A quantum dot of 18 unit cubes in four layers

Layer 1:
· · · · ·
· · · · ·
· · · A B
· · · · ·

Layer 2:
· C · · ·
D E F G ·
H I J K ·
L M · · ·

Layer 3:
· · · · ·
· N · · ·
· O P · ·
· · · · ·

Layer 4:
· · · · ·
· Q · · ·
· R · · ·
· · · · ·

Layers are stacked along z, with x to the right and y up the page. Bound the lowest eigenvalue λ of the continuum −∇² in the union of A to R, with ψ = 0 on its surface. Where is the coarse lower bound's slack?

Bounds are rounded outwards (lower ones down, upper ones up). Gaps come from the printed bounds.

Enlarging the dot lowers λ, so the enclosing 5×4×4 box gives λ ≥ π²(1/25 + 1/16 + 1/16) ≥ 1.628. The ball of the same volume 18, with a radius just under 1.6258, lies lower too (Faber–Krahn), so λ ≥ π²/1.6258² ≥ 3.733. Along a wall-to-wall chord of length ℓ, the kinetic energy is at least π²/ℓ² per unit probability. Summed over the axis-parallel chords through a point, 1/ℓ² is 1/16 + 1/16 + 1/9 = 17/72 in E and I; 1/16 + 1/4 + 1/4 = 9/16 in J and K; 1/9 + 1/4 + 1/4 = 11/18 in O; 1/16 + 1/9 + 1 = 169/144 in D and H; 1/16 + 1/4 + 1 = 21/16 in F, G and M; 1/9 + 1/4 + 1 = 49/36 in L, N, Q and R; and no less in A, B, C and P. So λ ≥ 17π²/72 ≥ 2.330.

A plane section, which costs at least its own lowest level (certified separately), can replace two of the chords. Each cube then pays for its section and for the chord normal to it.

normal | sections and their lower bounds | a cheapest cube | λ ≥
x | CEIMNOQR 3.39; AGK, FJP 9.58; DHL 10.96; B 19.73 | E: 3.39 + π²/16 | 4.00
y | ABHIJKOPR 4.28; DEFGNQ 7.94; LM 12.33; C 19.73 | I: 4.28 + π²/16 | 4.89
z | CDEFGHIJKLM 2.39; NOP 9.58; AB, QR 12.33 | E: 2.39 + π²/9 | 3.48

The inscribed 4×2×1 box DEFGHIJK gives λ ≤ 21π²/16 ≤ 12.96. A better trial state mixes the normalized ground states of four boxes, each extended by zero: u₁ on DEFGHIJK (4×2×1, level 12.96), u₂ on DEHILM (2×3×1, level 13.44), u₃ on EINOQR (1×2×3, level 13.44) and u₄ on IJOP (2×1×2, level 14.81). Where they overlap, (∫uᵢuⱼ, ∫∇uᵢ·∇uⱼ) is (0.486, 5.64) for u₁u₂; (0.207, 0.868) for u₁u₃; (0.305, 1.70) for u₁u₄; (0.174, 0.812) for u₂u₃; (0.136, 0.151) for u₂u₄; (0.291, 1.77) for u₃u₄. These are rounded to the safe side, and ψ = 9u₁ + 6u₂ + 10u₃ + 8u₄ has ∫ψ² ≥ 495.164 and ∫|∇ψ|² ≤ 5230.736, so λ ≤ 10.57.

Hersch's method gives each shared face its own number p, and adds p∫ψ² over that face to the energy on one side and −p∫ψ² on the other, which changes nothing in total. Each cube then separates into intervals with these Robin coefficients at their ends (∞ at walls), and λ is at least the lowest cube's level. The table gives each interval's two coefficients and its ground state, with rounded constants and coordinates measured within the cube, and adds up the exact levels, each rounded down.

cube | x ends: ground state | y | z | level ≥
A | (∞, 3.4): sin(2.51x) | (∞, ∞): sin(πy) | (∞, −2.8): sinh(2.78z) | 6.28 + 9.86 − 7.72 = 8.42
B | (−3.4, ∞): sinh(3.39(1−x)) | (∞, ∞): sin(πy) | (∞, ∞): sin(πz) | −11.51 + 9.86 + 9.86 = 8.21
C | (∞, ∞): sin(πx) | (−3.4, ∞): sinh(3.39(1−y)) | (∞, ∞): sin(πz) | 9.86 − 11.51 + 9.86 = 8.21
D | (∞, −2.1): sinh(2.03x) | (−0.1, ∞): sin(1.50(1−y)) | (∞, ∞): sin(πz) | −4.12 + 2.26 + 9.86 = 8.00
E | (2.1, 1.3): cos(1.60x − 0.92) | (−0.4, 3.4): sin(0.893(1−y) + 0.26) | (∞, 1.4): sin(2.15z) | 2.56 + 0.79 + 4.61 = 7.96
F | (−1.3, 1.4): sinh(1.29(1−x) + 1.6) | (−1, ∞): (1−y) | (∞, ∞): sin(πz) | −1.67 + 9.86 = 8.19
G | (−1.4, ∞): sinh(1.14(1−x)) | (−1.1, ∞): sinh(0.553(1−y)) | (∞, ∞): sin(πz) | −1.31 − 0.31 + 9.86 = 8.24
H | (∞, −1.8): sinh(1.68x) | (1.2, 0.1): cos(0.985y − 0.88) | (∞, ∞): sin(πz) | −2.82 + 0.96 + 9.86 = 8.00
I | (1.8, 0.8): cos(1.42x − 0.90) | (2.5, 0.4): sin(1.36y + 0.50) | (∞, 1): sin(2.03z) | 2.00 + 1.84 + 4.11 = 7.95
J | (−0.8, 1.6): sinh(0.617(1−x) + 0.41) | (∞, 1): sin(2.03y) | (∞, 1.1): sin(2.06z) | −0.39 + 4.11 + 4.24 = 7.96
K | (−1.6, ∞): sinh(1.43(1−x)) | (∞, 1.1): sin(2.06y) | (2.8, ∞): sin(2.43(1−z)) | −2.04 + 4.24 + 5.89 = 8.09
L | (∞, −1.3): sinh(0.978x) | (∞, −1.2): sinh(0.790y) | (∞, ∞): sin(πz) | −0.96 − 0.63 + 9.86 = 8.27
M | (1.3, ∞): sin(2.12(1−x)) | (∞, −2.5): sinh(2.46y) | (∞, ∞): sin(πz) | 4.49 − 6.08 + 9.86 = 8.27
N | (∞, ∞): sin(πx) | (−1, ∞): (1−y) | (−1.4, 1.7): sinh(1.38(1−z) + 1.1) | 9.86 − 1.91 = 7.95
O | (∞, 1.4): sin(2.15x) | (∞, 1): sin(2.03y) | (−1, 2.4): sinh(0.831(1−z) + 0.36) | 4.61 + 4.11 − 0.70 = 8.02
P | (−1.4, ∞): sinh(1.14(1−x)) | (∞, ∞): sin(πy) | (−1.1, ∞): sinh(0.553(1−z)) | −1.31 + 9.86 − 0.31 = 8.24
Q | (∞, ∞): sin(πx) | (−0.7, ∞): sin(0.921(1−y)) | (−1.7, ∞): sinh(1.55(1−z)) | 9.86 + 0.84 − 2.42 = 8.28
R | (∞, ∞): sin(πx) | (∞, 0.7): sin(1.92y) | (−2.4, ∞): sinh(2.36(1−z)) | 9.86 + 3.68 − 5.56 = 7.98

Hence λ ≥ 7.95, set by I and N, which beats the planes' 4.89. Subdividing tightens this. Each row below uses the optimal p on its grid for the lower bound, and Rayleigh–Ritz with piecewise triquadratic functions for the upper one. Graded parts grow as 1:3:5 from both ends.

parts per side | numbers p | functions | lower | upper | gap/upper | time
1 | 24 | 49 | 8.02 | 9.34 | 14% | 10 ms
2 equal | 312 | 723 | 8.28 | 9.11 | 9.1% | 60 ms
4 equal | 2976 | 7399 | 8.60 | 9.01 | 4.6% | 0.7 s
4 graded | 2976 | 7399 | 8.71 | 8.99 | 3.1% | 0.5 s
6 graded | 10584 | 26939 | 8.82 | 8.97 | 1.7% | 4.8 s

With undivided cubes, the best p makes all 18 levels equal, and their Lagrange multipliers act as probabilities. On the best trial state the 18 inequalities have a total slack of 8.97 − 8.02 ≈ 0.95. The shares, uncertified, are:

cube | multiplier | trial probability | slack
I | 28.7% | 32.9% | 28.4%
E | 18.5% | 19.8% | 21.7%
O | 15.1% | 13.8% | 16.5%
J | 11.6% | 11.1% | 13.5%
N | 6.9% | 6.1% | 4.1%
F | 4.9% | 4.5% | 4.0%
P | 4.8% | 3.5% | 4.2%
H | 3.3% | 3.3% | 2.0%
D | 1.9% | 1.9% | 1.4%
M | 1.6% | 1.2% | 2.2%
K | 0.7% | 0.4% | 1.1%
L | 0.5% | 0.4% | 0.1%
the other six together | 1.5% | 1.1% | 0.8%